Temple and Schur bounds for Fe₃ as a sulfide-bridged linear trimer

Sites 1, 3 are Fe²⁺ (s = 2); site 2 is Fe³⁺ (s = 5/2). H = Σ J Sᵢ·Sⱼ over 3 bonds (model values, cm⁻¹):
J = 150 on 1–2
J = 130 on 2–3
J = 50 on 1–3
Bound E(S), the lowest energy of total spin S, and find the ground state's spin.

Bounds are rounded outwards (lower ones down, upper ones up), and the squared elements w and the terms of Schur's sum are rounded up. Errors and differences come from the printed numbers.

With S(…) summing spins, H is H₀ = 50 S₁·S₃ + 130 S(1,3)·S₂ plus V = 20 S₁·S₂. If S(1,3) has spin a, H₀ has Kambe's levels ε = −40 a(a+1) + 65 S(S+1) − 868.75. Also 20 S₁·S₂ ≥ −20×2×(5/2 + 1) = −140.

By Weyl, a sector's nth level is at least its nth ε − 140; ρ is this bound for n = 2. Its first Kambe state has ⟨H⟩ = η ≥ E, where each bond of V adds J × projection factors × the dot product of the groups it joins. V's squared elements w to other states follow from 6j symbols, and only nonzero ones are listed. Temple gives E ≥ η − Σw/(ρ − η) if η < ρ. The Schur complement gives E ≥ L if L < ρ and Σ w/(ε − 140 − L) ≤ η − L.

S = 3/2, 4 multiplets: a = 4 at ε = −1425, 3 at −1105, 2 at −865, 1 at −705.
  η = −1425 + 20×(1/2)×(−25/2) = −1550, and ρ = −1245.
  To a = 3 at −1105: w = 20²×135/112 < 482.2
  Temple: E ≥ −1550 − 482.2/305 ≥ −1551.59.
  Schur: L = −1551.58 works, as 482.2/306.58 ≤ 1.573 ≤ 1.58.

S = 1/2, 2 multiplets: a = 3 at ε = −1300, 2 at −1060.
  η = −1300 + 20×(1/2)×(−10) = −1400, and ρ = −1200.
  To a = 2 at −1060: w = 20²×1 = 400
  Temple: E ≥ −1400 − 400/200 ≥ −1402.00.
  Schur: L = −1401.99 works, as 400/201.99 ≤ 1.981 ≤ 1.99.

Diagonalization certifies −1551.34296 ≤ E(3/2) ≤ −1551.34295. Errors from that upper end, relative to η − E ≈ −1550 + 1551.34295 = 1.34295, with Schur and Ritz keeping the lowest Kambe states exactly:
  Weyl: ≥ −1565 (1017%)
  Temple: ≥ −1551.59 (18%)
  1 state: ≥ −1551.58 (18%), ≤ −1550 (100%)
  2 states: ≥ −1551.3443 (0.10%), ≤ −1551.3343 (0.64%)
  3 states: ≥ −1551.34297 (<0.01%), ≤ −1551.34291 (<0.01%)
Second-order perturbation theory, −1550 − 482.2/320 ≈ −1551.51, is too low by 12% of η − E.

For other spins Weyl gives E(5/2) ≥ −1240 from a = 4, E(7/2) ≥ −785 from a = 4, E(9/2) ≥ −200 from a = 4, and no less for the rest. So S = 3/2 is lowest, by between −1401.99 + 1551.34295 = 149.35295 and −1400 + 1551.34296 = 151.34296 cm⁻¹.